Raising a lower bound a few pairs of Majorana operators at a time: one N–F σ bond and two unpaired electrons of NF at 2.65 Å

NF, with its nuclei 2.65 Å apart along z. We keep 4 electrons in 4 atom-centred combinations of ROHF/cc-pVTZ orbitals of the triplet, and freeze the other 12. They are 1 = p(N→F), 2 = p(F→N), 3 = px(N), 4 = py(N).

Let a_p and b_p remove an up and a down electron from orbital p, and E_pq = a_p†a_q + b_p†b_q. Then H = Σ h_pq E_pq + ½ Σ (pq|rs) (E_pq E_rs − δ_qr E_ps) is defined by these rounded integrals, with h_pq = h_qp and (pq|rs) = (qp|rs) = (rs|pq). Any others are set to zero. That can drop small repulsion integrals, apart from their mean field, which we add to h. With that and the rounding, this H is only a model of the active space. Energies are in millihartree.
h11 = −1968, h22 = −1513, h33 = −1986, h44 = −1986, h12 = 4
(11|11) = 702, (11|22) = 229, (11|33) = 653, (11|44) = 653, (22|22) = 844, (22|33) = 209, (22|44) = 209, (33|33) = 757, (33|44) = 679, (44|44) = 757
(12|12) = 3, (13|13) = 37, (14|14) = 37, (34|34) = 39
(11|12) = −16, (22|12) = −14, (33|12) = −16, (44|12) = −16
(13|23) = −2, (14|24) = −2

Number the spin orbitals so that c_p = a_p and c_(p+4) = b_p. Take the Majorana operators x_j = c_j† + c_j and w_j = c_j† − c_j, the second without its usual factor of i, to keep everything real. They all anticommute, and x_j† = x_j, w_j† = −w_j, x_j² = 1 and w_j² = −1. The occupation of spin orbital j is (1 − x_j w_j)/2. Then H is this sum:
−4114 + 60.25 x1w1 + 20.5 x1w2 − 20.5 w1x2 + 222.75 x2w2 + 52.25 x3w3 + 52.25 x4w4 + 60.25 x5w5 + 20.5 x5w6 − 20.5 w5x6 + 222.75 x6w6 + 52.25 x7w7 + 52.25 x8w8 + 56.5 x1w1x2w2 + 154 x1w1x3w3 + 154 x1w1x4w4 + 175.5 x1w1x5w5 − 4 x1w1x5w6 + 4 x1w1w5x6 + 57.25 x1w1x6w6 + 163.25 x1w1x7w7 + 163.25 x1w1x8w8 − 3.5 x1w2x3w3 − 3.5 x1w2x4w4 − 4 x1w2x5w5 + 0.75 x1w2x5w6 − 0.75 x1w2w5x6 − 3.5 x1w2x6w6 − 4 x1w2x7w7 − 4 x1w2x8w8 + 9.25 x1w3x5w7 − 9.25 x1w3w5x7 − 0.5 x1w3x6w7 + 0.5 x1w3w6x7 + 9.25 x1w4x5w8 − 9.25 x1w4w5x8 − 0.5 x1w4x6w8 + 0.5 x1w4w6x8 + 3.5 w1x2x3w3 + 3.5 w1x2x4w4 + 4 w1x2x5w5 − 0.75 w1x2x5w6 + 0.75 w1x2w5x6 + 3.5 w1x2x6w6 + 4 w1x2x7w7 + 4 w1x2x8w8 − 9.25 w1x3x5w7 + 9.25 w1x3w5x7 + 0.5 w1x3x6w7 − 0.5 w1x3w6x7 − 9.25 w1x4x5w8 + 9.25 w1x4w5x8 + 0.5 w1x4x6w8 − 0.5 w1x4w6x8 + 52.25 x2w2x3w3 + 52.25 x2w2x4w4 + 57.25 x2w2x5w5 − 3.5 x2w2x5w6 + 3.5 x2w2w5x6 + 211 x2w2x6w6 + 52.25 x2w2x7w7 + 52.25 x2w2x8w8 − 0.5 x2w3x5w7 + 0.5 x2w3w5x7 − 0.5 x2w4x5w8 + 0.5 x2w4w5x8 + 0.5 w2x3x5w7 − 0.5 w2x3w5x7 + 0.5 w2x4x5w8 − 0.5 w2x4w5x8 + 160 x3w3x4w4 + 163.25 x3w3x5w5 − 4 x3w3x5w6 + 4 x3w3w5x6 + 52.25 x3w3x6w6 + 189.25 x3w3x7w7 + 169.75 x3w3x8w8 + 9.75 x3w4x7w8 − 9.75 x3w4w7x8 − 9.75 w3x4x7w8 + 9.75 w3x4w7x8 + 163.25 x4w4x5w5 − 4 x4w4x5w6 + 4 x4w4w5x6 + 52.25 x4w4x6w6 + 169.75 x4w4x7w7 + 189.25 x4w4x8w8 + 56.5 x5w5x6w6 + 154 x5w5x7w7 + 154 x5w5x8w8 − 3.5 x5w6x7w7 − 3.5 x5w6x8w8 + 3.5 w5x6x7w7 + 3.5 w5x6x8w8 + 52.25 x6w6x7w7 + 52.25 x6w6x8w8 + 160 x7w7x8w8

E₀ is the lowest energy of this finite-basis H for N↑ = 3 up and N↓ = 1 down electrons. ⟨H⟩ is linear in the moments, the expectation values of products of Majorana operators. As H is real, we can take the state to be real. Then products that are minus their own adjoint have moment zero, and so do those that change N↑ by an odd number. Minimizing ⟨H⟩ over all values of the moments that meet a chosen set of necessary conditions is a semidefinite program, and gives a lower bound (the moment or sum-of-squares hierarchy, or bootstrap).

The conditions that we impose are:
- Box bounds: every moment is within ±1.
- The square O†O has ⟨O†O⟩ ≥ 0 for every real combination O of the operators in a chosen basis, so that their moment matrix ⟨A†B⟩ is positive semidefinite. The basis can hold 1 and any product of two Majorana operators. The matrix has two blocks: mixed, for those that change N↑ by one, and same-spin, for the others. A moment enters the program when it first appears in H or in a condition, so a larger basis can bring new unknowns. So we test a candidate on the known part of its matrix, leaving out the operators whose products with it are new moments.
- Sum rules: ⟨(2N↑ − 6)P⟩ = ⟨(2N↓ − 2)P⟩ = 0 for every operator P that the basis can hold, where 2N↑ = 4 − x1w1 − x2w2 − x3w3 − x4w4 and 2N↓ = 4 − x5w5 − x6w6 − x7w7 − x8w8.

This H is small enough to diagonalize, so we do that first. To make a trial state, we take the main kets of the exact lowest state, and optimize and round their amplitudes. This trial state, which we don't normalize, gives an upper bound. Its kets give the occupations of the spin orbitals, whose creators stand in that order.
ψ = 50|10110100⟩ + 19|01111000⟩ + 16|11010010⟩ − 16|11100001⟩ + 10|01110100⟩ + 3|10111000⟩
Its energy is U ≈ −4943.207. By the gap we mean U minus the lower bound, and by a gain or loss a rise or fall of the lower bound. We also use E₀ to judge our progress and decide when to stop.

We start with these operators in the basis:
Block same-spin: 1, x1w1, x1x2, x1w2, x1x3, x1w3, x1x4, x1w4, w1x2, w1w2, w1x3, w1w3, w1x4, w1w4, x2w2, x2x3, x2w3, x2x4, x2w4, w2x3, w2w3, w2x4, w2w4, x3w3, x3x4, x3w4, w3x4, w3w4, x4w4
The bound is then −5413.

At each step we look for single operators or small groups that would rule out the current minimizer, and shortlist them, mainly by cheap estimates that use ψ. We try each candidate by solving again, and keep the one that raises the bound most per operator. Those that we show or work through are picked afterwards: the winner, and a sample that favours large gains and violations. Choices are made before rounding, and ties or very near ties are broken arbitrarily. Gains, losses and computed bounds follow from the rounded gaps, so a very small gain or loss shows as zero. Moments, matrix entries, weights and other diagnostics are each rounded from unrounded values, so they can disagree in the last digits, or show as zero when small. Numbers are computed in floating point unless they are called proved. Proved bounds are rounded outwards, and the windows between them come from the printed numbers. By the minimizer we mean the optimal moments, taken near their analytic centre if they aren't unique.

In tables, O combines the new operators, and perhaps some already in the basis, so that its square has a negative average at the minimizer.

Steps 1 to 6, showing only what we keep:
step | gap | add | O | ⟨O†O⟩ | in ψ | gain
1 | 470 | x6w6 | x2w2 + x6w6 + 1 | −3.0 | 1.0 | 269
2 | 201.1 | x5x6 | x6w6 − 0.8 x5x6 + 0.6 x2w2 | −0.60 | 0.56 | 38.0
3 | 163.1 | x5w5 | x5w5 + 0.9 x2w2 + 0.9 x6w6 | −2.3 | 1.0 | 16.2
4 | 146.9 | x7w8, w7x8 | x3w4 + x7w8 − w7x8 | −3.0 | 1.0 | 28.3
5 | 118.6 | x5w7, w5x7 | x5w7 − w5x7 + 0.9 x1w3 − 0.9 w1x3 | −5.7 | 0.13 | 27.3
6 | 91.3 | x5w8, w5x8 | x5w8 − w5x8 + 0.8 x1w4 − 0.8 w1x4 | −5.5 | 0.13 | 32.4

Step 7. The gap is 58.9. We try 22 candidates, and show 7.
The off-diagonal moments that lower the minimizer's energy most, relative to ψ, are ⟨x1w1x5w6⟩ = 0.49 (−0.02 in ψ; coefficient −4 in ⟨H⟩, counting every term with this moment) and ⟨x1w1w5x6⟩ = −0.49 (0.02 in ψ; coefficient 4 in ⟨H⟩).
Gains from some candidates: x5w6 → 1.8; w5x6 → 2.9; x6w7 → 0.7; x8w8 → 2.0; x1x5, w1w5 and x2x6 → 1.1; x1x5, x2x6 and w2w6 → 0.9; w1x5, x2w6 and w2x6 → 0.9.
A larger group can help where its members can't. So when progress is slow, we may also add many of a block's operators at once, and repeatedly drop those that the certificate needs least. Of the groups along the way that are small enough for one step (never over 14) and keep over 15% of the gain that the pruning starts with, we take the one that gains most per operator. Blocks that lack fewer than four operators are left out. A dash means that the operators added gain too little to be worth pruning, or that pruning left no such group. In block mixed the pruning starts from only 40 of the missing operators.
block | missing operators | gain from all | group left by pruning | its gain | per operator
same-spin | 19 | 11.7 | w5x6, x8w8 | 4.9 | 2.5
mixed | 64 | 58.9 | x2x6, x2w6, w2x6, w2w6 | 39.3 | 9.8
We keep x2x6, x2w6, w2x6 and w2w6.

Step 8, showing only what we keep:
step | gap | add | O | ⟨O†O⟩ | in ψ | gain
8 | 19.63 | x1x6 | w2x6 + 0.9 x2w6 + 0.8 x2x6 + 0.7 w2w6 + 0.3 x1x6 | −0.070 | 0.068 | 3.21

The dual solution is a certificate: it writes ⟨H⟩ as the bound plus nonnegative terms, such as weighted squares. A term's slack is its value in ψ, so the slacks add up to the gap and show where the bound, or ψ, falls short. In a tight certificate, an operator's square can therefore have a large weight only if the operator nearly annihilates ψ. A certificate's split into squares isn't unique, so squares that we quote in different places can come from different splits.

Step 9. The gap is 16.42. We try 30 candidates, and show 7.
Terms with most slack, taking at most one from each block: the square of x6w6 + 0.9 x2w2 − 0.4 x5x6 + 0.08 w1x2 + … with weight 55 has 3.8; the square of w2x6 + 0.95 x2w6 + 0.77 x2x6 + 0.74 w2w6 + … with weight 56 has 1.8.
Off the diagonal, the energy is lowered most by ⟨x5w6⟩ = −0.42 (−0.20 in ψ; coefficient 20.5 in ⟨H⟩), ⟨w5x6⟩ = 0.42 (0.20 in ψ; coefficient −20.5 in ⟨H⟩) and ⟨x1w3x5w7⟩ = −0.48 (−0.17 in ψ; coefficient 9.25 in ⟨H⟩).
add | O | ⟨O†O⟩ | in ψ | gain
x5w6 | x5w6 + 0.6 x1w2 − 0.6 w1x2 + 0.6 x2w2 | −1.5 | 4.0 | 1.45
w5x6 | w5x6 − 0.6 x1w2 + 0.6 w1x2 − 0.6 x2w2 | −1.5 | 4.0 | 1.96
x6w7, w6x7 | x1w3 − w1x3 − x6w7 + w6x7 | −4.0 | 4.8 | 1.73
w1x5 | x2w6 + 0.9 w1x5 + 0.9 w2x6 | −1.8 | 1.1 | 1.22
w1x6 | x2x6 + w2x6 + 0.9 x2w6 + 0.9 w2w6 + 0.4 x1x6 + 0.4 w1x6 | −0.11 | 0.005 | 2.17
w1w6 | x2w6 + w2x6 + 0.6 x2x6 + 0.6 w2w6 + 0.2 x1x6 + 0.2 w1w6 | −0.039 | 0.043 | 1.29
w2w5 | w2w5 + 0.7 x1x6 + 0.7 x2x6 + 0.6 w2x6 | −1.6 | 3.0 | 1.78
We keep w1x6. The new certificate has w1x6 in the square of x2x6 + w2x6 + 0.92 x2w6 + 0.17 w1x6 + …, with weight 46, and its cross terms with w1x6 supply −16 of the coefficient −20.5 of ⟨w1x2⟩ in ⟨H⟩.

Step 10. The gap is 14.25. We try 29 candidates, and show 7.
(a) The minimizer has ⟨x5w6⟩ = −0.38 (−0.20 in ψ; coefficient 20.5 in ⟨H⟩), ⟨w5x6⟩ = 0.38 (0.20 in ψ; coefficient −20.5 in ⟨H⟩), ⟨x5w5x6w6⟩ = −0.22 (−0.71 in ψ) and ⟨x2w2x6w6⟩ = −0.911. For O = x6w6 + 0.9 x2w2 − 0.3 x5x6 + 0.3 w5w6,
⟨O†O⟩ = 1.99 + 1.8⟨x2w2x6w6⟩ + 0.6⟨x5w6⟩ − 0.6⟨w5x6⟩ − 0.18⟨x5w5x6w6⟩ = 1.990 − 1.640 − 0.228 − 0.228 + 0.040 = −0.066, against 0.20 in ψ.
Adding w5w6 would bring in 12 new moments. It gains 2.09.
(b) The minimizer has ⟨x1w2w5x6⟩ = 1 (−0.56 in ψ; coefficient −0.75 in ⟨H⟩), ⟨w1x2w5x6⟩ = −1 (0.56 in ψ; coefficient 0.75 in ⟨H⟩) and ⟨x1w1x2w2⟩ = 0.06 (−0.71 in ψ). For O = w5x6 − 0.7 x1w2 + 0.7 w1x2,
⟨O†O⟩ = 1.98 − 1.4⟨x1w2w5x6⟩ + 1.4⟨w1x2w5x6⟩ − 0.98⟨x1w1x2w2⟩ = 1.98 − 1.40 − 1.40 − 0.06 = −0.88, against 4.2 in ψ.
Adding w5x6 would bring in 12 new moments, and constrain ⟨x1w2w5x6⟩, ⟨w1x2w5x6⟩ and ⟨x2w2w5x6⟩, whose box-bound terms have slack 1.2 + 1.2 + 0.5 = 2.9. It gains 1.54.
Gains from other candidates: x5w6 → 1.47; x6x8 → 0.11; x1w5 → 0.28; w1x5 → 1.18; w2w5 → 1.52.
We keep w5w6. The new certificate has w5w6 in the square of x6w6 + 0.89 x2w2 − 0.18 x5x6 + 0.18 w5w6 + …, with weight 58.

Step 11. The gap is 12.16. We try 30 candidates.
Terms with most slack: the square of x6w6 + 0.87 x2w2 − 0.17 x5x6 + 0.17 w5w6 + … with weight 66 has 1.2; 0.75(1 + ⟨x1w2x5w6⟩) has 1.2.
Off the diagonal, the energy is lowered most by ⟨x5w6⟩ = −0.32 (−0.20 in ψ; coefficient 20.5 in ⟨H⟩), ⟨w5x6⟩ = 0.32 (0.20 in ψ; coefficient −20.5 in ⟨H⟩) and ⟨x1w1x5w6⟩ = 0.54 (−0.02 in ψ; coefficient −4 in ⟨H⟩).
As a check, we then solve for each operator not yet in block same-spin, with these gains: x5w6 → 1.44; x5x7 → 0.00; x5x8 → 0.00; w5x6 → 1.44; w5w7 → 0.00; w5w8 → 0.00; x6x7 → 0.01; x6w7 → 0.78; x6x8 → 0.01; x6w8 → 0.78; w6x7 → 0.78; w6w7 → 0.01; w6x8 → 0.78; w6w8 → 0.01; x7w7 → 0.34; x7x8 → 0.00; w7w8 → 0.00; x8w8 → 0.34.
The best of these is also the best of our candidates. We keep x5w6. To see why x5w6 and w5w6 go together, note that x5w6|10110100⟩ = w5w6|10110100⟩. So this ket of ψ is annihilated by x5w6 − w5w6. Its square averages to 0.43 in ψ, against 1.0 for x5w6 alone. The new certificate has x5w6 in the square of x5w6 + 0.59 x1w2 − 0.59 w1x2 − 0.52 w5w6 + 0.7 + …, with weight 0.63, and its cross terms with x5w6 supply all of the coefficient −0.75 of ⟨w1x2x5w6⟩ in ⟨H⟩.

Step 12. The gap is 10.72. We try 29 candidates, and show 7.
The minimizer has ⟨x1w3w6x7⟩ = −1 (0.09 in ψ; coefficient 0.5 in ⟨H⟩), ⟨w1x3w6x7⟩ = 1 (−0.09 in ψ; coefficient −0.5 in ⟨H⟩) and ⟨x1w1x3w3⟩ = 0.26. For O = w6x7 + 0.8 x1w3 − 0.8 w1x3,
⟨O†O⟩ = 2.28 + 1.6⟨x1w3w6x7⟩ − 1.6⟨w1x3w6x7⟩ − 1.28⟨x1w1x3w3⟩ = 2.28 − 1.60 − 1.60 − 0.33 = −1.25, against 1.8 in ψ.
Adding w6x7 would bring in 11 new moments, and constrain ⟨x1w3w6x7⟩ and ⟨w1x3w6x7⟩, whose box-bound terms have slack 0.5 + 0.5 = 1.0. It gains 0.77.
Other candidates:
add | O | ⟨O†O⟩ | in ψ | gain
w5x6 | w5x6 − 0.6 x2w2 − 0.5 x1w2 + 0.5 w1x2 | −1.2 | 3.4 | 1.44
w5w8 | w5x8 − 0.7 x1w4 + 0.7 w1x4 − 0.6 w5w8 − 0.4 x5w8 | −0.14 | 0.081 | 0.00
x1x5, w1w5, x2w5 | x2x6 + 0.9 w1w5 + 0.8 x1x5 + 0.7 w2w6 + 0.3 x2w5 | −3.3 | 0.21 | 2.55
w1w5 | x2x6 + 0.8 w1w5 + 0.8 w2w6 | −1.1 | 1.0 | 0.85
x2x5 | x2w6 + 0.9 w2x6 + 0.9 w2w6 + 0.8 x2x6 + 0.5 x2x5 | −0.20 | 0.14 | 1.91
w2w5 | w2w5 + 0.7 x1x6 + 0.7 x2x6 | −0.82 | 2.8 | 1.37
We keep x2x5. The new certificate has x2x5 in the square of w2x6 + 0.98 x2w6 + 0.88 x2x6 + 0.09 x2x5 + …, with weight 49, and its cross terms with x2x5 supply 8.6 of the coefficient 20.5 of ⟨x5w6⟩ in ⟨H⟩.

Step 13. The gap is 8.81. We try 30 candidates, and show 7.
Terms with most slack: 0.75(1 − ⟨x1w2w5x6⟩) has 1.2; 0.75(1 + ⟨w1x2w5x6⟩) has 1.2.
(a) The minimizer has ⟨x1w2w5x6⟩ = 1 (−0.56 in ψ; coefficient −0.75 in ⟨H⟩) and ⟨x2w2w5x6⟩ = 1 (−0.02 in ψ; coefficient 3.5 in ⟨H⟩). For O = w2w5 + 0.7 x1x6 + 0.7 x2x6,
⟨O†O⟩ = 1.98 − 1.4⟨x1w2w5x6⟩ − 1.4⟨x2w2w5x6⟩ = 1.98 − 1.40 − 1.40 = −0.82, against 2.8 in ψ.
Adding w2w5 would constrain ⟨x1w2w5x6⟩ and ⟨x2w2w5x6⟩, whose box-bound terms have slack 1.2 + 0.5 = 1.7. It gains 1.34.
(b) The minimizer has ⟨w1x2w5x6⟩ = −1 (0.56 in ψ; coefficient 0.75 in ⟨H⟩) and ⟨x1w1x2w2⟩ = −0.21. For O = w5x6 − 0.6 x2w2 − 0.5 x1w2 + 0.5 w1x2,
⟨O†O⟩ = 1.86 − 1.2⟨x2w2w5x6⟩ − ⟨x1w2w5x6⟩ + ⟨w1x2w5x6⟩ − 0.5⟨x1w1x2w2⟩ = 1.86 − 1.20 − 1.00 − 1.00 + 0.11 = −1.23, against 3.4 in ψ.
Adding w5x6 would bring in 12 new moments, and constrain ⟨x1w2w5x6⟩, ⟨w1x2w5x6⟩ and ⟨x2w2w5x6⟩, whose box-bound terms have slack 1.2 + 1.2 + 0.5 = 2.9. It gains 1.65.
Gains from other candidates: w5w7 → 0.00; w5w8 → 0.00; w6x7 → 0.75; x2w5 → 1.53; w2x5 → 0.17.
We keep w5x6. Note that w5x6|10110100⟩ = x5x6|10110100⟩. So this ket of ψ is annihilated by w5x6 − x5x6. Its square averages to 0.43 in ψ, against 1.0 for w5x6 alone. The new certificate has w5x6 in the square of w5x6 − 0.72 w5w6 − 0.7 x5x6 + 0.35 w1x2 + …, with weight 1.1, and its cross terms with w5x6 supply all of the coefficient 0.75 of ⟨w1x2w5x6⟩ in ⟨H⟩.

Step 14. The gap is 7.16. We try 29 candidates, and show 11.
Off the diagonal, the energy is lowered most by ⟨x1w3x5w7⟩ = −0.53 (−0.17 in ψ; coefficient 9.25 in ⟨H⟩), ⟨x1w3w5x7⟩ = 0.53 (0.17 in ψ; coefficient −9.25 in ⟨H⟩) and ⟨x1w4x5w8⟩ = −0.53 (−0.17 in ψ; coefficient 9.25 in ⟨H⟩).
The minimizer has ⟨x1w3x6w7⟩ = 1 (−0.09 in ψ; coefficient −0.5 in ⟨H⟩), ⟨x1w1⟩ = −0.43, ⟨x1x2x5x6⟩ = −0.59 and ⟨x2w3x5w7⟩ = 0.11. For O = x1x6 − 0.8 w3w7 + 0.4 w1x6 − 0.4 x2x5,
⟨O†O⟩ = 1.96 − 1.6⟨x1w3x6w7⟩ + 0.8⟨x1w1⟩ + 0.8⟨x1x2x5x6⟩ + 0.64⟨x2w3x5w7⟩ = 1.96 − 1.60 − 0.34 − 0.47 + 0.07 = −0.38, against 1.1 in ψ.
Adding w3w7 would bring in the new moments ⟨x2w3x6w7⟩ and ⟨w2w3w6w7⟩, and constrain ⟨x1w3x6w7⟩, whose box-bound term has slack 0.5. It gains 0.13.
Other candidates:
add | O | ⟨O†O⟩ | in ψ | gain
x5x7 | x5w7 + 0.7 x1w3 − 0.7 w1x3 − 0.6 x5x7 − 0.4 w5x7 | −0.23 | 0.081 | 0.00
x6w8, w6x8 | x1w4 − w1x4 − x6w8 + w6x8 | −4.2 | 4.8 | 1.44
w6x7 | w6x7 + 0.8 x1w3 − 0.8 w1x3 + 0.6 x5w7 | −1.9 | 1.6 | 0.73
w6x8 | w6x8 + 0.8 x1w4 − 0.8 w1x4 + 0.6 x5w8 | −1.9 | 1.6 | 0.73
x7w7 | x7w7 + 0.8 x3w3 − 0.24 | −0.034 | 0.016 | 0.74
x1x5, w1w5 | w1w5 + x2x6 + 0.9 x1x5 + 0.9 w2w6 | −2.9 | 0.38 | 1.34
x1w5 | x2w6 + w2x6 + 0.7 x1w5 | −0.73 | 0.66 | 1.24
x2w5 | x2x6 + 0.9 w2w6 + 0.4 x2w5 + 0.3 w1x6 | −0.060 | 0.16 | 0.99
w2w5 | w2x6 + 0.9 x1x6 + 0.8 w2w5 + 0.7 x2w6 − 0.6 x2x5 + 0.3 w1x6 | −0.21 | 0.69 | 1.27
x4w8, w4w8 | x4w8 + w4w8 − 0.9 x1x6 − 0.9 w1x6 | −1.8 | 1.1 | 0.50
We keep w2w5.

Step 15. The gap is 5.89. We try 27 candidates, and show 9.
(a) The minimizer has ⟨x1w3x6w7⟩ = 1 (−0.09 in ψ; coefficient −0.5 in ⟨H⟩) and ⟨x3w3⟩ = −0.55. For O = w3w7 − 0.9 x1x6 + 0.5 x3w7,
⟨O†O⟩ = 2.06 − 1.8⟨x1w3x6w7⟩ + ⟨x3w3⟩ = 2.06 − 1.80 − 0.55 = −0.29, against 1.4 in ψ.
Adding x3w7 and w3w7 would bring in 5 new moments, and constrain ⟨x1w3x6w7⟩ and ⟨w1x3x6w7⟩, whose box-bound terms have slack 0.5 + 0.5 = 1.0. They gain 0.50, and separately they gain 0.23 and 0.11.
(b) The minimizer has ⟨w1x3x6w7⟩ = −1 (0.09 in ψ; coefficient 0.5 in ⟨H⟩), ⟨x1w1x3w3⟩ = −0.01, ⟨x1w3w5x7⟩ = 0.52, ⟨w1x3w5x7⟩ = −0.52 and ⟨w5x6x7w7⟩ = 0.26. For O = x6w7 − 0.8 x1w3 + 0.8 w1x3 + 0.6 w5x7,
⟨O†O⟩ = 2.64 − 1.6⟨x1w3x6w7⟩ + 1.6⟨w1x3x6w7⟩ − 1.2⟨w5x6x7w7⟩ − 1.28⟨x1w1x3w3⟩ − 0.96⟨x1w3w5x7⟩ + 0.96⟨w1x3w5x7⟩ = 2.64 (diagonal) − 4.50 (cross terms) = −1.86, against 1.6 in ψ.
Adding x6w7 would bring in 11 new moments, and constrain ⟨x1w3x6w7⟩ and ⟨w1x3x6w7⟩, whose box-bound terms have slack 0.5 + 0.5 = 1.0. It gains 0.73.
Gains from other candidates: x6w8 → 0.73; w6x7 → 0.73; w6x8 → 0.73; x7w7 → 0.62; x8w8 → 0.62; w1x5, x3w7 and w3w7 → 0.89; w4w8 → 0.11.
We keep x6w7.

Step 16. The gap is 5.16. We try 29 candidates, and show 9.
Off the diagonal, the energy is lowered most by ⟨x1w3w5x7⟩ = 0.52 (0.17 in ψ; coefficient −9.25 in ⟨H⟩), ⟨w1x3w5x7⟩ = −0.52 (−0.17 in ψ; coefficient 9.25 in ⟨H⟩), ⟨x1w4x5w8⟩ = −0.52 (−0.17 in ψ; coefficient 9.25 in ⟨H⟩) and ⟨x1w4w5x8⟩ = 0.52 (0.17 in ψ; coefficient −9.25 in ⟨H⟩).
add | O | ⟨O†O⟩ | in ψ | gain
x6x7 | x6w7 − 0.7 x6x7 − 0.5 w5x7 − 0.4 x2w3 + 0.4 w2x3 | −0.51 | 0.36 | 0.01
x6w8 | x6w8 − 0.8 x1w4 + 0.8 w5x8 | −1.6 | 1.9 | 1.41
w6x7 | w6x7 + 0.8 x1w3 − 0.8 w1x3 + 0.6 x5w7 | −1.8 | 1.6 | 0.73
x8w8 | x8w8 + 0.7 x4w4 − 0.7 w5x6 | −0.66 | 0.50 | 0.81
x1x5 | x2x6 + 0.8 w2w6 + 0.5 x1x5 | −0.13 | 0.31 | 0.25
w1x5, x4w8 | w1x6 − x4w8 + 0.4 x1x6 − 0.4 w1x5 | −0.45 | 1.8 | 0.64
w1w5 | w2w6 + 0.9 x2x6 + 0.3 w1w5 + 0.3 w1x6 − 0.2 w2w5 | −0.030 | 0.11 | 0.12
x4w8, w4w8 | x4w8 + w4w8 − 0.9 x1x6 − 0.9 w1x6 | −1.8 | 1.1 | 0.50
w4w8 | x1x6 − 0.8 w4w8 + 0.4 w1x6 − 0.4 x2x5 | −0.39 | 1.1 | 0.12
We keep x6w8.

Step 17. The gap is 3.75. We try 25 candidates, and show 7.
Terms with most slack: the square of x1w1 + 0.89 x5w5 + 0.36 x6w6 + 0.29 x1x2 + … with weight 9.3 has 0.9; 0.50(1 + ⟨x1w3w6x7⟩) has 0.5.
Off the diagonal, the energy is lowered most by ⟨x1w3x5w7⟩ = −0.52 (−0.17 in ψ; coefficient 9.25 in ⟨H⟩), ⟨x1w4x5w8⟩ = −0.52 (−0.17 in ψ; coefficient 9.25 in ⟨H⟩) and ⟨w1x3x5w7⟩ = 0.52 (0.17 in ψ; coefficient −9.25 in ⟨H⟩).
add | O | ⟨O†O⟩ | in ψ | gain
w6x7 | w6x7 + 0.8 x1w3 − 0.8 w1x3 + 0.6 x5w7 | −1.9 | 1.6 | 0.72
w6x8 | w6x8 + 0.8 x1w4 − 0.8 w1x4 + 0.6 x5w8 | −1.9 | 1.6 | 0.72
x7w7 | x7w7 + 0.8 x3w3 − 0.25 | −0.036 | 0.017 | 0.60
x8w8 | x8w8 + 0.8 x4w4 − 0.25 | −0.036 | 0.017 | 0.60
x1x5, x1w6, w3x7 | x2x6 + 0.9 x1w6 + 0.9 w2w6 − 0.8 w3x7 + 0.6 x1x5 | −0.73 | 1.3 | 0.55
x1x5, x1w6, w4x8 | x2x6 + 0.9 x1w6 + 0.9 w2w6 − 0.8 w4x8 + 0.6 x1x5 | −0.73 | 1.3 | 0.55
w1x5 | w2x6 + 0.9 x2w6 + 0.5 w1x5 + 0.3 x2x5 | −0.25 | 0.24 | 0.26
We keep w6x7. The new certificate has w6x7 in the square of x1w3 − w1x3 + 0.91 x5w7 + 0.09 w6x7 + …, with weight 2.7, and its cross terms with w6x7 supply all of the coefficient 0.5 of ⟨x1w3w6x7⟩ in ⟨H⟩.

Step 18. The gap is 3.03. We try 26 candidates, and show 11.
(a) The minimizer has ⟨x1w4w6x8⟩ = −1 (0.09 in ψ; coefficient 0.5 in ⟨H⟩), ⟨w1x4w6x8⟩ = 1 (−0.09 in ψ; coefficient −0.5 in ⟨H⟩), ⟨x5w6x8w8⟩ = −1 (−0.20 in ψ; coefficient −3.5 in ⟨H⟩), ⟨x1w1x4w4⟩ = 0.04, ⟨x1w4x5w8⟩ = −0.50 and ⟨w1x4x5w8⟩ = 0.50. For O = w6x8 + 0.8 x5w8 + 0.7 x1w4 − 0.7 w1x4,
⟨O†O⟩ = 2.62 + 1.6⟨x5w6x8w8⟩ + 1.4⟨x1w4w6x8⟩ − 1.4⟨w1x4w6x8⟩ + 1.12⟨x1w4x5w8⟩ − 1.12⟨w1x4x5w8⟩ − 0.98⟨x1w1x4w4⟩ = 2.62 (diagonal) − 5.56 (cross terms) = −2.94, against 1.6 in ψ.
Adding w6x8 would bring in 10 new moments, and constrain ⟨x1w4w6x8⟩, ⟨w1x4w6x8⟩ and ⟨x5w6x8w8⟩, whose box-bound terms have slack 0.55 + 0.55 + 0.37 = 1.47. It gains 1.46.
(b) The minimizer has ⟨w1x2x5w6⟩ = −0.05 (−0.56 in ψ; coefficient −0.75 in ⟨H⟩), ⟨w1w2x5x6⟩ = 0.59 and ⟨x2w2x6w6⟩ = −0.94. For O = w2x6 + 0.8 x2w6 + 0.5 w1x5,
⟨O†O⟩ = 1.89 + 1.6⟨x2w2x6w6⟩ − ⟨w1w2x5x6⟩ − 0.8⟨w1x2x5w6⟩ = 1.890 − 1.504 − 0.590 + 0.040 = −0.164, against 0.31 in ψ.
Adding w1x5 gains 0.27.
Gains from other candidates: x5x8 → 0.05; w5w8 → 0.05; w7w8 → 0.02; x8w8 → 0.79; x1x5 → 0.26; x1x5, x1w6 and w4x8 → 0.56; x1w5 → 0.13; x1w6, w1w6 and w4x8 → 0.73; w1w5 → 0.13.
We keep w6x8.

If a square averages to −v at the minimizer, forcing it up to zero should raise the bound by about kv²/2, where k is its stiffness. A new operator often gains more than that, since it allows other squares too. One extra solve gives the stiffness of every square: 1/k = gᵀ(∇²Φ)⁻¹g, where g is the gradient of that average with respect to the independent moments, and Φ = −μ Σ log det is the interior-point solver's barrier, summed over the blocks and scalar inequalities, at the central path's point with μ = gap/200. These estimates can be a poor guide, so we leave them out at steps where box bounds account for much of the gap.

Step 19. The gap is 1.569. We try 24 candidates, and show 13.
(a) The minimizer has ⟨x3w3⟩ = −0.59 (−0.85 in ψ), ⟨x7w7⟩ = 0.738 and ⟨x3w3x7w7⟩ = −1. For O = x7w7 + 0.8 x3w3 − 0.24,
⟨O†O⟩ = 1.6976 + 1.6⟨x3w3x7w7⟩ − 0.48⟨x7w7⟩ − 0.384⟨x3w3⟩ = 1.698 − 1.600 − 0.354 + 0.227 = −0.029, against 0.016 in ψ.
Adding x7w7 would give the enlarged matrix the lowest eigenvalue −0.025, whose eigenvector's square has stiffness 4.9, which suggests a gain of 0.002. It gains 0.541.
(b) The minimizer has ⟨x2w2⟩ = −0.353 (0.44 in ψ), ⟨x1w1⟩ = −0.476, ⟨x1x2x5x6⟩ = −0.599 and ⟨w1w2x5x6⟩ = 0.599. For O = x1x6 + w1x6 − 0.9 x2x5 − 0.9 w2x5,
⟨O†O⟩ = 3.62 + 2⟨x1w1⟩ + 1.8⟨x1x2x5x6⟩ − 1.8⟨w1w2x5x6⟩ + 1.62⟨x2w2⟩ = 3.620 − 0.952 − 1.078 − 1.078 − 0.572 = −0.060, against 1.0 in ψ.
Adding w2x5 would give eigenvalue −0.081 and stiffness 53, so we expect 0.17. It gains 0.163.
Gains from other candidates: x5x7 → 0.003; x5x8, w5w8 and x6x8 → 0.018; w5w8 → 0.003; w6w8 → 0.001; x8w8 → 0.541; x1x5 → 0.264; x1x5 and w1x5 → 0.271; x1x5 and w1w5 → 0.285; x1w5 → 0.129; x1w5 and w1x5 → 0.299; w1x5 → 0.267.
We keep x7w7. Note that x7w7|10110100⟩ = |10110100⟩. So this ket of ψ is annihilated by x7w7 − 1. Its square averages to 0.29 in ψ, against 1.0 for x7w7 alone. The new certificate has x7w7 in the square of x7w7 − 0.86 x4w4 + 0.5 x5w5 − 1.86 + …, with weight 23.

Step 20. The gap is 1.028. We try 21 candidates, and show 7.
(a) The minimizer has ⟨x1w2x5w6⟩ = 0.20 (0.56 in ψ; coefficient 0.75 in ⟨H⟩), ⟨w1x2w5x6⟩ = 0.39 (0.56 in ψ; coefficient 0.75 in ⟨H⟩), ⟨x1x2x5x6⟩ = −0.64 (−0.53 in ψ; coefficient 0 in ⟨H⟩), ⟨x1w1x5w5⟩ = −0.92, ⟨w1w2w5w6⟩ = −0.55 and ⟨x2w2x6w6⟩ = −0.94. For O = x1x5 + x2x6 + w2w6 + 0.9 w1w5,
⟨O†O⟩ = 3.81 + 2⟨x1x2x5x6⟩ + 2⟨x1w2x5w6⟩ + 1.8⟨x1w1x5w5⟩ + 2⟨x2w2x6w6⟩ + 1.8⟨w1x2w5x6⟩ + 1.8⟨w1w2w5w6⟩ = 3.81 (diagonal) − 4.70 (cross terms) = −0.89, against 0.38 in ψ.
Adding x1x5 and w1w5 would give eigenvalue −0.29 and stiffness 3.4, so we expect 0.14. They gain 0.256, and separately they gain 0.201 and 0.104.
(b) The minimizer has ⟨x2w2x6w6⟩ = −0.942. For O = x2x6 + 0.8 w2w6 + 0.5 x1x5,
⟨O†O⟩ = 1.89 + 1.6⟨x2w2x6w6⟩ + ⟨x1x2x5x6⟩ + 0.8⟨x1w2x5w6⟩ = 1.890 − 1.507 − 0.640 + 0.160 = −0.097, against 0.31 in ψ.
Adding x1x5 would give eigenvalue −0.094 and stiffness 14, so we expect 0.062. It gains 0.201.
Gains from other candidates: w5w7 → 0.010; w6w8 → 0.002; x1w5 and w1x5 → 0.251; w1x5 → 0.196; w2x5 → 0.166.
We keep x1x5.

Step 21. The gap is 0.827. We try 20 candidates, and show 8.
Terms with most slack: the square of x1w1 + 0.92 x5w5 + 0.78 x6w6 + 0.62 x2w2 + … with weight 15 has 0.34.
add | lowest eigenvector of the enlarged matrix | eigenvalue −v | eigenvector's square in ψ | k | kv²/2 | gain
x5x7 | 0.6 x5w7 + 0.5 x1w3 − 0.5 w1x3 − 0.2 x5x7 + … | −0.017 | 0.016 | 11 | 0.002 | 0.003
x5x8 | 0.6 x5w8 + 0.5 x1w4 − 0.5 w1x4 − 0.2 x5x8 + … | −0.017 | 0.016 | 11 | 0.002 | 0.003
x6x8 | 0.6 x6w8 − 0.5 x6x8 − 0.3 x2w4 + 0.3 w2x4 + … | −0.057 | 0.050 | 0.59 | 0.001 | 0.002
w6w8 | 0.6 w6x8 − 0.5 w6w8 + 0.3 x2w4 − 0.3 w2x4 + … | −0.057 | 0.050 | 0.59 | 0.001 | 0.002
x1w5, w1x5, w1w5 | 0.5 x1w5 + 0.5 w1w5 + 0.4 w1x5 + 0.4 x1x5 + … | −0.11 | 0.002 | 59 | 0.36 | 0.607
x1w6, w1x5, w1w5 | 0.7 x1x5 + 0.4 w1w5 + 0.4 x2x6 + 0.3 w1x5 + … | −0.044 | 0.011 | 120 | 0.12 | 0.369
w1w5 | 0.5 x2x6 + 0.4 w2w6 + 0.4 w1w5 + 0.4 x1x5 + … | −0.021 | 0.0062 | 91 | 0.020 | 0.055
w2x5 | 0.5 w2x6 + 0.5 x1x6 + 0.4 w1x6 − 0.4 w2x5 + … | −0.0022 | 0.017 | 950 | 0.002 | 0.009
We keep x1w5, w1x5 and w1w5. Note that x1w5|10110100⟩ = −w1x5|10110100⟩. So this ket of ψ is annihilated by x1w5 + w1x5. Its square averages to 0.13 in ψ, against 1.0 for x1w5 alone. The new certificate has x1w5 in the square of x1w5 + 0.95 w1x5 + 0.45 w1w5 + 0.29 w2w5 + …, with weight 7.3, and its cross terms with x1w5 supply 4.3 of the coefficient 20.5 of ⟨x1w2⟩ in ⟨H⟩.

Step 22. The gap is 0.220. We try 17 candidates, and show 9.
add | eigenvector | −v | in ψ | k | kv²/2 | gain
x6x8 | 0.5 x6w8 − 0.4 x6x8 − 0.3 x1w4 + 0.3 w1x4 + … | −0.033 | 0.0081 | 2.9 | 0.002 | 0.003
w6w8 | 0.5 w6x8 − 0.4 w6w8 + 0.3 x1w4 − 0.3 w1x4 + … | −0.033 | 0.0081 | 2.9 | 0.002 | 0.003
x2w5, w3x7, w3w7 | 0.5 w3w7 − 0.5 w3x7 + 0.5 x1x5 − 0.5 x1w5 + … | −0.010 | 0.0025 | 210 | 0.011 | 0.075
w2x5, x3x7, x3w7 | 0.5 x3w7 − 0.5 x3x7 + 0.5 w1x5 − 0.5 w1w5 + … | −0.010 | 0.0025 | 210 | 0.011 | 0.073
w2x5, x4x8, x4w8 | 0.5 x4w8 − 0.5 x4x8 + 0.5 w1x5 − 0.5 w1w5 + … | −0.010 | 0.0025 | 210 | 0.011 | 0.073
x3w7 | 0.6 x1x6 + 0.6 w1x6 + 0.3 x2x6 − 0.06 x3w7 + … | −0.0024 | 0.0039 | 640 | 0.002 | 0.006
w3w7 | 0.7 w1x5 + 0.4 x1x5 + 0.3 w1x6 − 0.04 w3w7 + … | −0.0011 | 0.0027 | 830 | 0.001 | 0.003
x4w8 | 0.6 x1x6 + 0.6 w1x6 + 0.3 x2x6 − 0.06 x4w8 + … | −0.0024 | 0.0039 | 640 | 0.002 | 0.006
x4w8, w4w8 | 0.5 x4w8 + 0.5 w4w8 − 0.3 x1x6 − 0.3 w2x6 + … | −0.040 | 0.0059 | 1.3 | 0.001 | 0.014
We keep x2w5, w3x7 and w3w7. Note that x2w5|10110100⟩ = x2x5|10110100⟩. So this ket of ψ is annihilated by x2w5 − x2x5. Its square averages to 0.43 in ψ, against 1.0 for x2w5 alone. The new certificate has x2w5 in the square of x2x6 + 0.95 w2w6 − 0.85 x1w5 − 0.56 x2x5 + 0.46 x2w5 + …, with weight 7.1, and its cross terms with x2w5 supply −6.5 of the coefficient −20.5 of ⟨w5x6⟩ in ⟨H⟩.

With 32 operators added, the bound is −4943.352 and the gap is 0.145. We stop here to keep the program small.

Gains from completing one block: same-spin → 0.041; mixed → 0.124.
Putting every allowed operator into the basis would leave a gap of 0.021.

The sum-of-squares certificate for the conditions that we chose, rounded to rational numbers and verified in exact arithmetic, proves E₀ ≥ −4943.353. These are some of its main squares:
weight | operator | slack
1226 | w1x4 + w1w4 + x1x4 + 0.99 x1w4 + … | 0.0004
397 | x2x4 + x2w4 + w2x4 + w2w4 + … | 0.0001
55 | x6w6 + 0.8 x2w2 + 0.26 x5w5 − 0.36 + … | 0.004
52 | w2x6 + 0.99 x2w6 + 0.86 x2x6 + 0.82 w2w6 + … | 0.022
19 | x3w4 + 0.75 w3w4 + 0.74 x3x4 + 0.49 w3x4 + … | 0.0002
18 | x1w4 + 0.57 x1x4 + 0.5 x5w8 − 0.5 w5x8 + … | 0.097

With the trial state, we have proved −4943.353 ≤ E₀ ≤ −4943.207, a window of 0.146. Our earlier diagonalization gave E₀ ≈ −4943.228, so the lower bound is off by 0.125 and the upper by 0.021.